Nine quantum particles joined as a tree with four leaves: bounds from springs

Nine distinguishable particles of mass 1, except that numbers 4 and 8 have mass 10, move in the three-dimensional continuum at zero total momentum. They are bonded along 12, 13, 15, 26, 34, 67, 69, 78, and H = Σpᵢ²/2mᵢ + Σ_bonds v(r), with ħ = 1. Bound the ground-state energy E for v = ln r and v = r⁴.

Bounds are rounded outwards (lower ones down, upper ones up), and the constants in their formulas in the safe direction. Percentages come from the printed numbers.

If the kinetic energy is at least Σap², with each p conjugate to its bond, then E is at least the sum of the lowest levels e(a) of ap² + v. The naive split divides each particle's 1/2m equally among its bonds. Any springs kr²/2 on the bonds give a split that wastes nothing: if their ground state has ⟨r²⟩ = (3/2)D on a bond, then a = kD²/2 and p = Σₗ⟨rₗ·r⟩pₗ/⟨r²⟩ (optimized Hall–Post). In the tables D, a and e are rounded down in turn, and sums count each bond of a row. For k = 1 the normal modes' z = ω² solve (10z⁴ − 61z³ + 95z² − 35z + 1)(10z⁴ − 81z³ + 197z² − 163z + 27) = 0, and are 0.0312, 0.218, 0.487, 1.35, 1.70, 2.03, 3.88, 4.49, so Σω = ΣD ≈ 9.32.
bonds | naive a | D | a
12, 26 | 1/6 + 1/4 = 5/12 | 1.22150 | 0.74603
13, 67 | 1/6 + 1/4 = 5/12 | 1.20633 | 0.72761
15, 69 | 1/6 + 1/2 = 2/3 | 1.32281 | 0.87491
34, 78 | 1/4 + 1/20 = 3/10 | 0.91174 | 0.41563

For v = ln r, scaling gives e(a) ≥ 1.04433 + (ln a)/2. The best springs obey k ∝ 1/D, solved by iteration (0.08 s) and rounded.
bond | naive e | e at k = 1 | tuned k | D | a | e
12 (×2) | 0.6065 | 0.8978 | 0.6 | 1.5717 | 0.7410 | 0.8944
13 (×2) | 0.6065 | 0.8853 | 0.64 | 1.4793 | 0.7002 | 0.8661
15 (×2) | 0.8415 | 0.9775 | 0.52 | 1.8208 | 0.8619 | 0.9700
34 (×2) | 0.4423 | 0.6053 | 1 | 0.9440 | 0.4455 | 0.6400
Summing over bonds gives E ≥ 4.9936 (naive), 6.7318 (k = 1) and 6.7410 (tuned k). Parabolas α + 0.497 kr²/2 that touch v lie above it, so envelope theory gives Σα + (3/2)Σω ≤ 0.4078 + 11.3423 × √0.497, and E ≤ 8.4040. A Gaussian with variances sD has ⟨H⟩ ≤ 2.8356/s + 4 ln s + 4.3041, so E ≤ 6.9280 at s = 0.709. Write it as exp(−ρ²/4s). Any function of this hyperradius ρ sees at most −0.47260∇² + 8 ln ρ − 8.2391 in 24 dimensions, the operator that reproduces those terms, so E ≤ 6.9001. On a tree, a product of two-body ground states has no cross terms, so E ≤ 6 e(1) + 2 e(11/20) ≤ 7.7569, as e(1) ≤ 1.04434.
Thus 6.7410 ≤ E ≤ 6.9001. Relative to ⟨T⟩ = 4, the three splits fall short by 48%, 4.2% and 4.0%, and the envelope misses by 38%. Tuning the springs closes 5% of the gap left at k = 1.

For v = r⁴, scaling gives e(a) ≥ 3.79967 a^(2/3). The best springs obey k ∝ D, solved by iteration (0.09 s) and rounded.
bond | naive e | e at k = 1 | tuned k | D | a | e
12 (×2) | 2.119 | 3.1254 | 0.95 | 1.25444 | 0.74746 | 3.1294
13 (×2) | 2.119 | 3.0738 | 0.94 | 1.25537 | 0.74069 | 3.1105
15 (×2) | 2.899 | 3.4758 | 1 | 1.32591 | 0.87901 | 3.4866
34 (×2) | 1.702 | 2.1161 | 0.77 | 1.02091 | 0.40126 | 2.0671
Summing over bonds gives E ≥ 17.678 (naive), 23.5822 (k = 1) and 23.5872 (tuned k). Parabolas α + 3.99 kr²/2 that touch v lie below it, so envelope theory gives Σα + (3/2)Σω ≥ −6.725 + 13.451 × √3.99, and E ≥ 20.143. A Gaussian with variances sD has ⟨H⟩ ≤ 3.3629/s + 178.50 s², so E ≤ 23.885 at s = 0.211. Functions of its hyperradius see at most −0.56049∇² + 0.28606 ρ⁴ in 24 dimensions, so E ≤ 23.825. On a tree, a product of two-body ground states has no cross terms, so E ≤ 6 e(1) + 2 e(11/20) ≤ 27.900, as e(1) ≤ 3.79968.
Thus 23.5872 ≤ E ≤ 23.825. Relative to the best upper bound, the three splits fall short by 26%, 1.0% and 1.0%, and the envelope misses by 15%. Tuning the springs closes 2% of the gap left at k = 1.